Raising a 2-RDM bound without knowing the answer: 10 electrons in 8 orbitals of Cu(CN)(CO)

Cu(CN)(CO), linear at the metal. It lies along z. Bond lengths in Å: Cu–C2 1.83; C2–N 1.17. We keep 10 electrons in 8 localized RHF/def2-SVP orbitals, and freeze the other 46. Filled in the mean field: 1 = σ(Cu–C2), 2 = sp(N), 3 = dz²(Cu), 4 = πx(C2–N), 5 = πy(C2–N). Empty: 6 = σ*(Cu–C2), 7 = πx*(C2–N), 8 = πy*(C2–N).

H = Σ h_pq E_pq + ½ Σ (pq|rs)(E_pq E_rs − δ_qr E_ps), where E_pq = a_p†a_q + b_p†b_q, and a and b annihilate up and down electrons. Our bounds are for this finite model, defined by these rounded integrals, with h_pq = h_qp, (pq|rs) = (qp|rs) = (rs|pq) and all others zero. Repulsion integrals under 5 were replaced by their mean field. All energies are in millihartree.
h11 = −3880, h22 = −3953, h33 = −3381, h44 = −3918, h55 = −3918, h66 = −2358, h77 = −3700, h88 = −3700, h12 = 46, h13 = −185, h16 = 399, h23 = −11, h26 = 70, h36 = −290, h47 = 123, h58 = 123
(11|11) = 601, (11|22) = 251, (11|33) = 372, (11|44) = 377, (11|55) = 377, (11|66) = 342, (11|77) = 432, (11|88) = 432, (22|22) = 756, (22|33) = 157, (22|44) = 475, (22|55) = 475, (22|66) = 168, (22|77) = 491, (22|88) = 491, (33|33) = 922, (33|44) = 213, (33|55) = 213, (33|66) = 414, (33|77) = 237, (33|88) = 237, (44|44) = 514, (44|55) = 473, (44|66) = 229, (44|77) = 517, (44|88) = 480, (55|55) = 514, (55|66) = 229, (55|77) = 480, (55|88) = 517, (66|66) = 308, (66|77) = 253, (66|88) = 253, (77|77) = 552, (77|88) = 509, (88|88) = 552
(13|13) = 8, (14|14) = 25, (15|15) = 25, (16|16) = 58, (17|17) = 47, (18|18) = 47, (24|24) = 39, (25|25) = 39, (27|27) = 53, (28|28) = 53, (36|36) = 69, (45|45) = 21, (47|47) = 150, (48|48) = 15, (57|57) = 15, (58|58) = 150, (67|67) = 9, (68|68) = 9, (78|78) = 22
(11|13) = 33, (11|16) = −112, (11|36) = 28, (11|47) = 112, (11|58) = 112, (22|12) = −6, (22|16) = −34, (22|26) = −31, (22|47) = −169, (22|58) = −169, (33|12) = 6, (33|13) = 42, (33|16) = 27, (33|23) = 9, (33|26) = 8, (33|36) = 201, (33|47) = 50, (33|58) = 50, (44|12) = −5, (44|13) = 9, (44|16) = −67, (44|26) = −14, (44|36) = 7, (44|47) = −43, (44|58) = −37, (55|12) = −5, (55|13) = 9, (55|16) = −67, (55|26) = −14, (55|36) = 7, (55|47) = −37, (55|58) = −43, (66|13) = 14, (66|16) = −21, (66|36) = 44, (66|47) = 53, (66|58) = 53, (77|12) = −6, (77|13) = 13, (77|16) = −87, (77|26) = −15, (77|36) = 10, (77|47) = −22, (77|58) = −21, (88|12) = −6, (88|13) = 13, (88|16) = −87, (88|26) = −15, (88|36) = 10, (88|47) = −21, (88|58) = −22
(13|16) = −8, (13|36) = 15, (13|47) = 6, (13|58) = 6, (14|17) = 32, (14|46) = −6, (14|67) = −11, (15|18) = 32, (15|56) = −6, (15|68) = −11, (16|36) = 7, (16|47) = −33, (16|58) = −33, (17|27) = −13, (17|46) = −9, (17|67) = −16, (18|28) = −13, (18|56) = −9, (18|68) = −16, (24|27) = −43, (25|28) = −43, (26|47) = 10, (26|58) = 10, (45|78) = 19, (46|67) = 5, (47|58) = 120, (48|57) = 15, (56|68) = 5

We want a good lower bound on the energy E of the lowest singlet, and will compare with a trial state only at the end. The variational 2-RDM (two-electron reduced density matrix) lower bound, or bootstrap, is a semidefinite program. Its unknowns are the one- and two-body moments (expectation values), and it minimizes ⟨H⟩ under conditions that the true state meets. The moments that it finds, the minimizer, need not be those of any state. They can be taken real, and averaged over spin rotations and the changes of orbitals' signs that leave H unchanged. We start with the sum rules ⟨N⟩ = 10, ⟨E_pq N⟩ = 10⟨E_pq⟩ and ⟨S²⟩ = 0, and with ⟨O†O⟩ ≥ 0 for every O that removes two electrons (the P condition), adds two (Q) or moves one (G). At each step we try further conditions, going on to larger ones, up to a limit, if none gains much. We shortlist them by their results, and from that list keep the cheapest that gains at least half as much as the best.

For orbital 1, say, α1 = a1†a1, β1 = b1†b1, α1′ = 1 − α1, n1 = E11, m1 = 2 − n1, S1 is its spin, and z1, s1 and d1 project on zero, single and double occupation. Numbers are computed in floating point unless they are called proved. Proved bounds are rounded outwards. Unproved energies and gains can be off by 1 in their last digit, as we round them so that they add up. Working uses the printed numbers, an expectation value given without working uses the unrounded moments, and a 0 may be a small number rounded.

Step 1. P, Q and G give −21677.451. We show a few of the moments, rounded, in units of 10⁻⁴.
moment | meaning | minimizer
n7 | electrons in πx*(C2–N) | 788
n8 | electrons in πy*(C2–N) | 788
m4 | holes in πx(C2–N) | 705
m4n7 | holes in πx(C2–N) times electrons in πx*(C2–N) | 1188
m5n8 | holes in πy(C2–N) times electrons in πy*(C2–N) | 1188
n7n8 | electrons in πx*(C2–N) times electrons in πy*(C2–N) | 498
S4·S7 | spin correlation of πx(C2–N) and πx*(C2–N) | −160
S5·S8 | spin correlation of πy(C2–N) and πy*(C2–N) | −160
S4·S5 | spin correlation of πx(C2–N) and πy(C2–N) | −134
E74E85 | electrons from πx(C2–N) to πx*(C2–N) and from πy(C2–N) to πy*(C2–N) | −3157
E74² | a pair from πx(C2–N) to πx*(C2–N) | −2774
E85² | a pair from πy(C2–N) to πy*(C2–N) | −2774

Erdahl's T1 condition is ⟨O†O + OO†⟩ ≥ 0 for any sum O of products of three annihilators. The three-body terms cancel. T2 is like T1, but for products of a creator followed by two annihilators. The negative eigenvalues of the whole T1 matrix, over spin orbitals, add up to −1275 in those units, with most weight on products of the orbitals 136 (7%), 178 (6%), 477 (6%) and 588 (6%). Those of T2 add up to −10674, led by 1†45 (2%), 4†18 (2%), 5†17 (2%) and 4†17 (2%).

To find the numbered tests, we scan thousands of simple inequalities at the minimizer, and pick a few that it breaks, favouring short ones with a large estimated gain.

(1) The spin of πx*(C2–N) can couple to σ(Cu–C2) only while that holds one electron, and S1·S7 is −¾ in a singlet and ¼ in a triplet. So S1·S7 ≤ ¼ s1.
⟨¼ s1 − S1·S7⟩ = ¼(19) − 18 = −13.25, which is impossible.

(2) X = n7 − m4, the electrons in πx(C2–N) and πx*(C2–N) less 2, takes integer values, so X² ≥ X.
⟨X⟩ = ⟨n7 − m4⟩ = 788 − 705 = 83
⟨X²⟩ = ⟨m4 + n7 + 2 z4 + 2 d7 − 2 m4n7⟩ = 705 + 788 + 2(216) + 2(252) − 2(1188) = 53
⟨½X(X − 1)⟩ = ½(53) − ½(83) = −15, which is impossible.

Braces limit O to some orbitals. Three sets in braces give the orbitals for each of O's three factors. Doublet or quartet limits O to that spin. We can ask that a few orbitals have a positive reduced density matrix, with only the electron numbers and spins that the other orbitals can complete. Its higher moments are new unknowns, shared with any other condition on those orbitals. Occupation probabilities are only the diagonal of a density matrix: each pattern of up and down electrons on the orbitals gets a nonnegative probability.
A condition's cost is its number of Lagrange multipliers: one for an equation or inequality, and r(r + 1)/2 for each spin block with r rows, which makes 6304 for P, Q and G. Its least eigenvalue is that of its matrix at the current minimizer, in the moments' units, with a row for each distinct product of operators. Its gain is the rise in the bound when we add it and solve again. A density matrix has a row for each allowed state. Higher moments are chosen to make the least eigenvalue as large as possible, even where kept conditions share them.
To search for good orbitals for a type of condition, we estimate the gains of many choices, solve with up to three of the most promising, and list the best. Other candidates may just take the orbitals of a numbered test. In all we solve with 13 conditions, and list 9.
condition | cost | least eigenvalue | gain
(2) alone | 1 | – | 0.028
density matrix of {1,7} | 15 | −6.5 | 0.055
(2) for every choice of orbitals | 28 | – | 0.067
occupation probabilities of {1,2,6} | 36 | −0.06 | 0.011
T1 on {1,3,6} | 37 | −9.6 | 0.114
(1) for every choice of orbitals | 56 | – | 0.364
T2 on {4,5,7}†{4,5}{7,8} | 378 | −46 | 0.705
T2 on {1,2,6} | 423 | −21 | 0.289
quartet T2 on {1,2,6}†{1,4,6,7}{2,4,6,7} | 465 | −30 | 0.817
We keep T2 on {4,5,7}†{4,5}{7,8}, and the bound rises to −21676.746.

Step 2. From here on we mostly pick moments that have changed a lot, or that a test below depends on.
moment | meaning | last minimizer | minimizer
m1 | holes in σ(Cu–C2) | 181 | 173
S1·S7 | spin correlation of σ(Cu–C2) and πx*(C2–N) | 18 | 20
S4·S5 | spin correlation of πx(C2–N) and πy(C2–N) | −134 | −101
S7·S8 | spin correlation of πx*(C2–N) and πy*(C2–N) | −121 | −87
E75² | a pair from πy(C2–N) to πx*(C2–N) | 86 | −122

The negative eigenvalues of T1 add up to −1064, led by 178 (23%), 168 (6%), 167 (5%) and 136 (5%). Those of T2 add up to −8116, led by 4†18 (3%), 5†17 (3%), 1†45 (3%) and 4†17 (2%).

(3) W = S1·S5 − 3 S1·S7 vanishes unless σ(Cu–C2) has an unpaired electron. If only orbital 5 has one too, W ≥ −¾, and if only 7 has, W ≥ −¾. If both have, W is −½ in the quartet and ½ ± ½√13 in the doublets. So, rounding down, W ≥ −(11/8) s1.
⟨(11/8) s1 + S1·S5 − 3 S1·S7⟩ = (11/8)(19) + (−20) − 3(20) ≈ −54, which is impossible.

(4) The spin of σ(Cu–C2) can't pair fully with πx(C2–N), πy(C2–N) and σ*(Cu–C2) at once. They have spin j ≤ 3/2, and its product with a spin ½ is at least −(j + 1)/2. So S1·(S4 + S5 + S6) ≥ −(5/4) s1.
⟨(5/4) s1 + S1·S4 + S1·S5 + S1·S6⟩ = (5/4)(19) + (−20) + (−20) + (−12) = −28.25, which is impossible.

(5) The spin of πy*(C2–N) can couple to σ(Cu–C2) only while that holds one electron. So S1·S8 ≤ ¼ s1.
⟨¼ s1 − S1·S8⟩ = ¼(19) − 19 = −14.25, which is impossible.

We solve with 14 conditions, and list 11.
condition | cost | least eigenvalue | gain
(4) alone | 1 | – | 0.295
(5) alone | 1 | – | 0.076
occupation probabilities of {1,7,8} | 36 | −0.25 | 0.041
(5) for every choice of orbitals | 56 | – | 0.366
T2 on {1,6}†{1}{4,5,7,8} | 172 | −30 | 0.835
T1 on {6,8}{7,8}{1,4,5} | 276 | −19 | 0.149
(3) for every choice of orbitals | 336 | – | 0.310
quartet T2 on {1,2,6}†{1,4,6,7}{2,4,6,7} | 465 | −27 | 0.806
quartet T2 on {1,2,6,7}†{1,5,6,8}{4,5,6,8} | 820 | −19 | 0.510
T1 on {1,4,5,7,8} | 875 | −35 | 0.255
density matrix of {1,4,5,6} | 902 | −0.92 | 1.047
We keep T2 on {1,6}†{1}{4,5,7,8}, and the bound rises to −21675.911.

Step 3.
moment | meaning | last minimizer | minimizer
n6 | electrons in σ*(Cu–C2) | 205 | 193
z1 | σ(Cu–C2) empty | 77 | 63
S1·S7 | spin correlation of σ(Cu–C2) and πx*(C2–N) | 20 | 9
S1·S8 | spin correlation of σ(Cu–C2) and πy*(C2–N) | 19 | 9
E74² | a pair from πx(C2–N) to πx*(C2–N) | −2699 | −2711

The negative eigenvalues of T1 add up to −1000, led by 178 (24%), 278 (5%), 136 (5%) and 168 (5%). Those of T2 add up to −7479, led by 4†18 (3%), 5†17 (3%), 1†45 (3%) and 5†18 (2%).

(6) X = m1 + m3 − n6, or 4 less the electrons in σ(Cu–C2), dz²(Cu) and σ*(Cu–C2), takes integer values, so X² ≥ X.
⟨X⟩ = ⟨m1 + m3 − n6⟩ = 166 + 85 − 193 = 58
⟨X²⟩ = ⟨m1 + m3 + n6 + 2 z1 + 2 z3 + 2 d6 + 2 m1m3 − 2 m1n6 − 2 m3n6⟩ = 166 + 85 + 193 + 2(63) + 2(36) + 2(71) + 2(15) − 2(232) − 2(158) = 34
⟨½X(X − 1)⟩ = ½(34) − ½(58) = −12, which is impossible.

T2′ extends T2 by letting each of its two squares add its own single annihilators, on any of the same orbitals, to O.
We solve with 11 conditions, and list 7.
condition | cost | least eigenvalue | gain
T2 on {2,6} | 39 | −3.5 | 0.007
(6) for every choice of orbitals | 56 | – | 0.044
density matrix of {1,3,6} | 105 | −0.77 | 0.103
T2′ on {1,6}†{1,6}{5,8} | 336 | −21 | 0.277
T2 on {1,2,6}†{4,7}{1,2,6} | 837 | −40 | 0.888
T1 on {1,2,3,4,6} | 875 | −10 | 0.118
density matrix of {1,4,5,6} | 902 | −0.79 | 0.521
We keep T2 on {1,2,6}†{4,7}{1,2,6}, and the bound rises to −21675.023.

Step 4.
moment | meaning | last minimizer | minimizer
n6 | electrons in σ*(Cu–C2) | 193 | 185
m1m2 | holes in σ(Cu–C2) times holes in sp(N) | 84 | 50
m3n8 | holes in dz²(Cu) times electrons in πy*(C2–N) | 20 | 13
S3·S4 | spin correlation of dz²(Cu) and πx(C2–N) | −6 | 5
E74² | a pair from πx(C2–N) to πx*(C2–N) | −2711 | −2739

The negative eigenvalues of T1 add up to −937, led by 178 (21%), 136 (7%), 278 (5%) and 478 (4%). Those of T2 add up to −6451, led by 5†17 (3%), 1†45 (3%), 6†78 (3%) and 4†18 (3%).

(7) This tests the amplitude for moving two electrons from πy(C2–N) and σ*(Cu–C2) to σ(Cu–C2) and πy*(C2–N) with the T2 operators u = a8†a3a6, v = b8†a3b6, w = a5†a1a3 and x = b5†b1a3, writing (u,v) for ⟨u†v + vu†⟩.
(u,u) = ⟨α3α6α8′ + α3′α6′α8⟩ = ⟨α6 − α3′α6 + α3′α8 − α6α8⟩ = 93 − 40 + 3 − 36 = 20
(v,v) = ⟨α3β6β8′ + α3′β6′β8⟩ = ⟨β6 − α3′β6 + α3′β8 − β6β8⟩ = 93 − 34 + 4 − 36 = 27
(w,w) = ⟨α1α3α5′ + α1′α3′α5⟩ = ⟨α5′ + α1′α3′ − α1′α5′ − α3′α5′⟩ = 341 + 2 − 32 − 1 = 310
(x,x) = ⟨β1α3β5′ + β1′α3′β5⟩ = ⟨β5′ + β1′α3′ − β1′β5′ − α3′β5′⟩ = 341 + 1 − 32 − 6 = 304
(u,v) = ⟨a6†b8†b6a8⟩ = 16
(u,w) = ⟨−a1†a8†a6a5⟩ = −86
(u,x) = ⟨−a8†b1†b5a6⟩ = −54
(v,w) = ⟨−a1†b8†b6a5⟩ = −54
(v,x) = ⟨−b1†b8†b6b5⟩ = −86
(w,x) = ⟨a1†b5†b1a5⟩ = 11
For O = 3u + 2v + w + x, (O,O) = 9(20) + 4(27) + 310 + 304 + 12(16) + 6(−86) + 6(−54) + 4(−54) + 4(−86) + 2(11) = −284, which is impossible.

(8) X = α1′ + α2′ + α3′ − α6 takes integer values, so X(X − 1) ≥ 0.
⟨½X(X − 1)⟩ = ⟨α6 + α1′α2′ + α1′α3′ − α1′α6 + α2′α3′ − α2′α6 − α3′α6⟩ = 93 + 12 + 2 − 61 + 5 − 21 − 40 = −10, which is impossible.

We solve with 15 conditions, and list 10.
condition | cost | least eigenvalue | gain
(8) alone | 1 | – | 0.083
(7) alone | 1 | – | 0.059
(7) with any coefficients | 10 | −19 | 0.063
T1 on {1,2,3,6} | 220 | −11 | 0.123
T2′ on {1,6,8}†{1}{5,6,8} | 396 | −12 | 0.106
T2 on {1,2,6} | 423 | −7.9 | 0.040
quartet T2 on {1,4,5}†{1,5,7,8}{4,5,7,8} | 465 | −20 | 0.297
density matrix of {1,2,3,6} | 902 | −0.59 | 0.716
density matrix of {1,4,5,6} | 902 | −0.68 | 0.372
T2 on {1,2,6}†{5,8}{1,2,3,6} | 1476 | −29 | 0.707
We keep the density matrix of {1,2,3,6}, and the bound rises to −21674.307.

Step 5.
moment | meaning | last minimizer | minimizer
m1 | holes in σ(Cu–C2) | 176 | 168
m2n6 | holes in sp(N) times electrons in σ*(Cu–C2) | 78 | 44
m4n6 | holes in πx(C2–N) times electrons in σ*(Cu–C2) | 135 | 179
E74 | an electron from πx(C2–N) to πx*(C2–N) | 30 | 18
E15E86 | electrons from πy(C2–N) to σ(Cu–C2) and from σ*(Cu–C2) to πy*(C2–N) | 279 | 297

The negative eigenvalues of T1 add up to −890, led by 178 (21%), 456 (12%), 278 (7%) and 188 (4%). Those of T2 add up to −5371, led by 4†18 (4%), 1†45 (3%), 5†18 (3%) and 5†17 (3%).

(9) This tests the amplitude for moving two electrons from πx(C2–N) and πy(C2–N) to πx*(C2–N) and πy*(C2–N) with the T1 operators u = b1a7a8, v = b5a6a7 and w = b1a4a5.
(u,u) = ⟨β1α7α8 + β1′α7′α8′⟩ = ⟨β1′ − β1′α7 − β1′α8 + α7α8⟩ = 84 − 50 − 55 + 56 = 35
(v,v) = ⟨β5α6α7 + β5′α6′α7′⟩ = ⟨β5′ − β5′α6 − β5′α7 + α6α7⟩ = 342 − 44 − 99 + 43 = 242
(w,w) = ⟨β1α4α5 + β1′α4′α5′⟩ = ⟨1 − β1′ − α4′ − α5′ + β1′α4′ + β1′α5′ + α4′α5′⟩ = 10000 − 84 − 344 − 342 + 43 + 37 + 43 = 9353
(u,v) = ⟨−a8†b1†b5a6⟩ = −61
(u,w) = ⟨a7†a8†a5a4⟩ = −630
(v,w) = 0
For O = 14u + 3v + w, (O,O) = 196(35) + 9(242) + 9353 + 84(−61) + 28(−630) + 6(0) = −4373, which is impossible.

(10) This tests the amplitude for moving a pair from πy(C2–N) to πy*(C2–N) with the T2 operators u = b1†a1a6, v = b5†a1a8, w = b5†a5a6 and x = b8†a1a5.
(u,u) = ⟨α1β1′α6 + α1′β1α6′⟩ = ⟨α1′ − α1′β1′ − α1′α6 + β1′α6⟩ = 14
(v,v) = ⟨α1β5′α8 + α1′β5α8′⟩ = ⟨α1′ − α1′β5′ − α1′α8 + β5′α8⟩ = 215
(w,w) = ⟨α5β5′α6 + α5′β5α6′⟩ = ⟨α5′ − α5′β5′ − α5′α6 + β5′α6⟩ = 153
(x,x) = ⟨α1α5β8′ + α1′α5′β8⟩ = ⟨1 − α1′ − α5′ − β8 + α1′α5′ + α1′β8 + α5′β8⟩ = 9493
(u,v) = ⟨−a8†b1†b5a6⟩ = −61
(u,w) = ⟨−a1†b5†b1a5⟩ = −13
(u,x) = ⟨−a6†b8†b1a5⟩ = −277
(v,w) = ⟨a1†a8†a6a5⟩ = 88
(v,x) = ⟨−a8†b8†b5a5⟩ = 1365
(w,x) = ⟨a6†b8†b5a1⟩ = 321
For O = 10u + 9v − 2w − x, (O,O) = 100(14) + 81(215) + 4(153) + 9493 + 180(−61) − 40(−13) − 20(−277) − 36(88) − 18(1365) + 4(321) = −2454, which is impossible.

We solve with 12 conditions, and list 8.
condition | cost | least eigenvalue | gain
(9) alone | 1 | – | 0.075
(9) with any coefficients | 6 | −21 | 0.078
T2 on {1,5,8}†{1,5}{5,6,8} | 681 | −14 | 0.120
T1 on {1,2,5,6,8} | 875 | −24 | 0.120
density matrix of {1,5,6,8} | 902 | −0.79 | 0.848
T1 on {1,3,6}{4,5,8}{5,7,8} | 1074 | −36 | 0.263
T1 on {1,2,4,5,7,8} | 2695 | −21 | 0.585
T2′ on {1,4,5,8}†{5,7,8}{1,4,5,8} | 4761 | −33 | 0.619
We keep the density matrix of {1,5,6,8}, and the bound rises to −21673.459.

We stop here, at our limit of five steps.

How much is still missing? The bound has risen by 3.992, while the sum of T2's negative eigenvalues, in units of 10⁻³, has gone from −1067 to −399. But that sum can't see what T2 itself misses, so a small one doesn't mean a small gap. To know, we need an upper bound.
A configuration lists the number of electrons in each orbital. The upper bound comes from a trial state, here the lowest singlet eigenvector, at −21668.861. Its main configurations, with their weights rounded down, are 22222000 92.6%, 22211011 2.2%, 22202020 1.6%, 22220002 1.6%, 22022200 0.26%, 02222200 0.15%. So the gap was 8.590 and is now 4.598, with 46% of it closed.

These five additions cost 3191. Leaving out each addition in turn would lose 0.517, 0.000, 0.741, 0.814 and 0.848. So T2 on {1,6}†{1}{4,5,7,8} could now be dropped. For comparison, P, Q and G would leave 4.986 with all of T1 at a cost of 15792, or 0.843 with all of T2′ at a cost of 164856.

For the conditions that we kept, the Lagrange multipliers write H as a constant plus terms with nonnegative expectation values (a sum-of-squares certificate, too long to print). Rounding them and the trial state, checking in exact arithmetic and rounding the result outwards proves −21673.460 ≤ E ≤ −21668.861.
Evaluating the certificate in the trial state shows where the remaining gap is, rounded so as to add up: 0.200 in P, 1.084 in Q, 1.915 in G, 0.313 in T2 on {4,5,7}†{4,5}{7,8}, 0.529 in T2 on {1,2,6}†{4,7}{1,2,6}, 0.156 in the density matrix of {1,2,3,6} and 0.401 in the density matrix of {1,5,6,8}. The other condition has under 0.001.